Bounds from concavity in the periodic Anderson model on the zigzag ladder at n = 4/3

Spin-½ electrons move on an infinite one-dimensional lattice. Each site i also has a second orbital, labelled i′. The bonds are of two types:
  α (first neighbours): j–(j+1), with t = 1
  β (second neighbours): j–(j+2), with t = −1
Each site has four bonds.

  H = −Σ_bonds t T_ij + Σ_sites [U₂ d_i′ + ε′ n_i′ − v T_ii′],

with T_ij = Σ_σ (c†_iσ c_jσ + h.c.), n_i = n_i↑ + n_i↓ and d_i = n_i↑ n_i↓. Here U₂ = 4, ε′ = −1 and v = 1. There are n = 4/3 electrons per site, and e is the ground-state energy per site. Let x = −1 be the hopping on the β bonds. What do energy bounds at other values of x prove about w = ⟨∂H/∂x⟩ per site, in any ground state at x = −1?

Bounds on e and w are rounded outwards (lower ones down, upper ones up). Gaps come from the printed numbers.

Here w = −⟨T_ij on β bonds⟩, averaged over equivalent terms. The ground state at x = −1 is a trial state at any other x, so e(x) ≤ e(−1) + (x + 1)w. A lower bound at a larger x therefore limits w from below, and one at a smaller x from above.

Lower bounds come from Anderson's argument. In a symmetry-averaged state equivalent terms have equal means, so one cell of H − μ Σ (n_i + n_i′) has the same mean as any cluster operator h with the same total coefficient for each type of term. That mean is at least the lowest level of h over all particle numbers, or the sum of these if several clusters share h. The coefficients are optimized on the sites 0 1 (I) and 0 2 (II), and then on 0 1 2 3, there with T_ij and S_i·S_j allowed on further pairs (S_i the spin at i), in 6 s a point. Upper bounds are from matrix-product states of bond dimension up to 56. The gap between the two is given relative to the energy that the upper bound gains over uncorrelated sites, filled at random so as to minimize just the on-site terms.

At x = −1, with sites numbered from 1 as listed, the coefficients on two sites, at μ = −1.115, round to
  h on I = −0.5(T_11′ + T_22′)/2 − T_12 + 2(d_1′ + d_2′)/2 + 0.058(n_1′ + n_2′)/2 + 0.558(n_1 + n_2)/2.
  h on II = −0.5(T_11′ + T_22′)/2 + T_12 + 2(d_1′ + d_2′)/2 + 0.057(n_1′ + n_2′)/2 + 0.557(n_1 + n_2)/2.
With 0, 1, 2, … electrons the lowest levels are about 0.00, −0.80, −1.591, −1.591, −1.48, −0.63, 0.38, 1.80, 3.23 on I; 0.00, −0.80, −1.592, −1.592, −1.48, −0.63, 0.38, 1.79, 3.23 on II. The proved minima give e ≥ −1.5913 − 1.5925 − 1.115 × 4/3 ≥ −4.671.

At x = −2, the coefficients on two sites, at μ = −1.1, round to
  h on I = −0.33(T_11′ + T_22′)/2 − T_12 + 1.33(d_1′ + d_2′)/2 + 0.03(n_1′ + n_2′)/2 + 0.37(n_1 + n_2)/2.
  h on II = −0.67(T_11′ + T_22′)/2 + 2 T_12 + 2.67(d_1′ + d_2′)/2 + 0.07(n_1′ + n_2′)/2 + 0.73(n_1 + n_2)/2.
The levels are about 0.00, −0.85, −1.693, −1.694, −1.645, −1.02, −0.34, 0.90, 2.13 on I; 0.00, −1.70, −3.399, −3.397, −3.29, −2.04, −0.66, 1.80, 4.27 on II. The proved minima give e ≥ −1.6941 − 3.3988 − 1.1 × 4/3 ≥ −6.560. A separate certificate, not shown, has less rounded coefficients, and its own minima over all particle numbers give −6.559.

The table's other lower bounds, including all those on 4 sites, come from separate certificates that are not shown. Unless stated otherwise, what follows uses the better lower bound in each row.
x | lower bound, 2 sites | lower bound, 4 sites | upper bound | uncorrelated sites | gap
−4 | −10.468 | −8.509 | – | – | –
−3 | −8.502 | −6.571 | – | – | –
−2 | −6.559 | −4.701 | −3.555 | −1.853 | 67%
−1.5 | −5.604 | −3.831 | – | – | –
−1 | −4.671 | −3.080 | −2.773 | −1.853 | 33%
−0.75 | −4.217 | −2.823 | – | – | –
−0.5 | −3.776 | −2.648 | −2.560 | −1.853 | 12%
−0.25 | −3.353 | −2.562 | – | – | –
0 | −2.955 | −2.556 | – | – | –

The chords from x = −1 are:
  to −4: w ≤ (−2.773 + 8.509)/3 ≤ 1.912
  to −3: w ≤ (−2.773 + 6.571)/2 ≤ 1.899
  to −2: w ≤ (−2.773 + 4.701) ≤ 1.928
  to −1.5: w ≤ (−2.773 + 3.831)/0.5 ≤ 2.116
  to −0.75: w ≥ (−2.823 + 2.773)/0.25 ≥ −0.200
  to −0.5: w ≥ (−2.648 + 2.773)/0.5 ≥ 0.250
  to −0.25: w ≥ (−2.562 + 2.773)/0.75 ≥ 0.281
  to 0: w ≥ (−2.556 + 2.773) ≥ 0.217
So 0.281 ≤ w ≤ 1.899, from x = −0.25 and −3. The trial state has 0.572 (uncertified). With two sites the range is −0.182 to 2.565. The short chord to −0.75 is not the best, and over so small a step the gap 0.307 amounts to 1.2 in w.

At x = −2 the best chords go to −0.5 and −4: w ≥ (−2.648 + 3.555)/1.5 ≥ 0.604 and w ≤ (−3.555 + 8.509)/2 ≤ 2.477, against 0.929 in the trial state.
At x = −0.5 the best chords go to 0 and −1: w ≥ (−2.556 + 2.560)/0.5 ≥ 0.008 and w ≤ (−2.560 + 3.080)/0.5 ≤ 1.040, against 0.266 in the trial state.
These two ranges overlap, so they do not prove that w changes at all. Concavity also fills in the table: e(−0.875) is at least the average of −3.080 and −2.823, so at least −2.952, and at most −2.773 + 0.125 × (1.899) ≤ −2.535.